Local energies for the transverse-field Ising model on an open chain of five sites

The bonds ⟨ij⟩ are 1–2, 2–3, 3–4, 4–5. With Pauli matrices, H = Σ J ZᵢZⱼ − Σ h Xᵢ. Enclose the lowest eigenvalue E₀ for
  J = −1; h = 4

Bounds are rounded outwards (lower ones down, upper ones up). Percentages come from the rounded numbers as printed.

No off-diagonal element is positive, so by Perron–Frobenius some ground state is nonnegative and has every symmetry. Up to the site permutation (1 5)(2 4), and flipping all spins, the amplitudes (with their weights) are ψ₁ on ↑↑↑↑↑ (2), ψ₂ on ↓↑↑↑↑ (4), ψ₃ on ↑↓↑↑↑ (4), ψ₄ on ↑↑↓↑↑ (2), ψ₅ on ↓↓↑↑↑ (4), ψ₆ on ↓↑↓↑↑ (4), ψ₇ on ↓↑↑↓↑ (4), ψ₈ on ↓↑↑↑↓ (2), ψ₉ on ↑↓↓↑↑ (4), ψ₁₀ on ↑↓↑↓↑ (2). The weight w counts the configurations that share an amplitude. H is symmetric for the squared norm Σ wψ², and ⟨H⟩ = Σ wψ(Hψ)/Σ wψ². On the amplitudes, H acts as
  (Hψ)₁ = −4ψ₁ − 8ψ₂ − 8ψ₃ − 4ψ₄
  (Hψ)₂ = −4ψ₁ − 2ψ₂ − 4ψ₅ − 4ψ₆ − 4ψ₇ − 4ψ₈
  (Hψ)₃ = −4ψ₁ − 4ψ₅ − 4ψ₇ − 4ψ₉ − 4ψ₁₀
  (Hψ)₄ = −4ψ₁ − 8ψ₆ − 8ψ₉
  (Hψ)₅ = −4ψ₂ − 4ψ₃ − 6ψ₅ − 4ψ₆ − 4ψ₉
  (Hψ)₆ = −4ψ₂ − 4ψ₄ − 4ψ₅ + 2ψ₆ − 4ψ₇ − 4ψ₁₀
  (Hψ)₇ = −4ψ₂ − 4ψ₃ − 4ψ₆ − 2ψ₇ − 4ψ₉
  (Hψ)₈ = −8ψ₂ − 8ψ₉ − 4ψ₁₀
  (Hψ)₉ = −4ψ₃ − 4ψ₄ − 4ψ₅ − 4ψ₇ − 4ψ₈
  (Hψ)₁₀ = −8ψ₃ − 8ψ₆ − 4ψ₈ + 4ψ₁₀
The row sums are −24, −22, −20, −20, −22, −18, −18, −20, −20, −16, so E₀ ≥ −24 (Gershgorin).

For any positive ψ, the lowest level is a weighted average of the entry-by-entry ratios Hψ/ψ, as the overlap of ψ with that nonnegative ground state shows. So the least ratio is a lower bound (Barta), while ⟨H⟩ is an upper bound. ψ = (6, 5, 5, 5, 5, 4, 4, 5, 5, 4) gives Hψ = (−124, −106, −96, −96, −106, −84, −84, −96, −96, −76), with ratios of about −20.67, −21.2, −19.2, −19.2, −21.2, −21, −21, −19.2, −19.2, −19. The least gives E₀ ≥ −106/5 = −21.2, and ⟨H⟩ = (−1488 − 2120 − 1920 − 960 − 2120 − 1344 − 1344 − 960 − 1920 − 608)/(72 + 100 + 100 + 50 + 100 + 64 + 64 + 50 + 100 + 32) = −1232/61 ≤ −20.1967.

ψ = (19, 17, 15, 15, 17, 14, 14, 15, 15, 12) gives Hψ = (−392, −350, −308, −308, −346, −272, −272, −304, −304, −244), with ratios of about −20.63, −20.59, −20.53, −20.53, −20.35, −19.43, −19.43, −20.27, −20.27, −20.33. The least gives E₀ ≥ −392/19 ≥ −20.6316, and ⟨H⟩ = (−14896 − 23800 − 18480 − 9240 − 23528 − 15232 − 15232 − 9120 − 18240 − 5856)/(722 + 1156 + 900 + 450 + 1156 + 784 + 784 + 450 + 900 + 288) ≤ −20.2403.

Hence −20.6316 ≤ E₀ ≤ −20.2403, a gap of 2.4% of the trial energy's depth below the best unsymmetrized configuration (at −4). Numerically (uncertified) E₀ ≈ −20.2505, so the lower bound has 97% of the slack.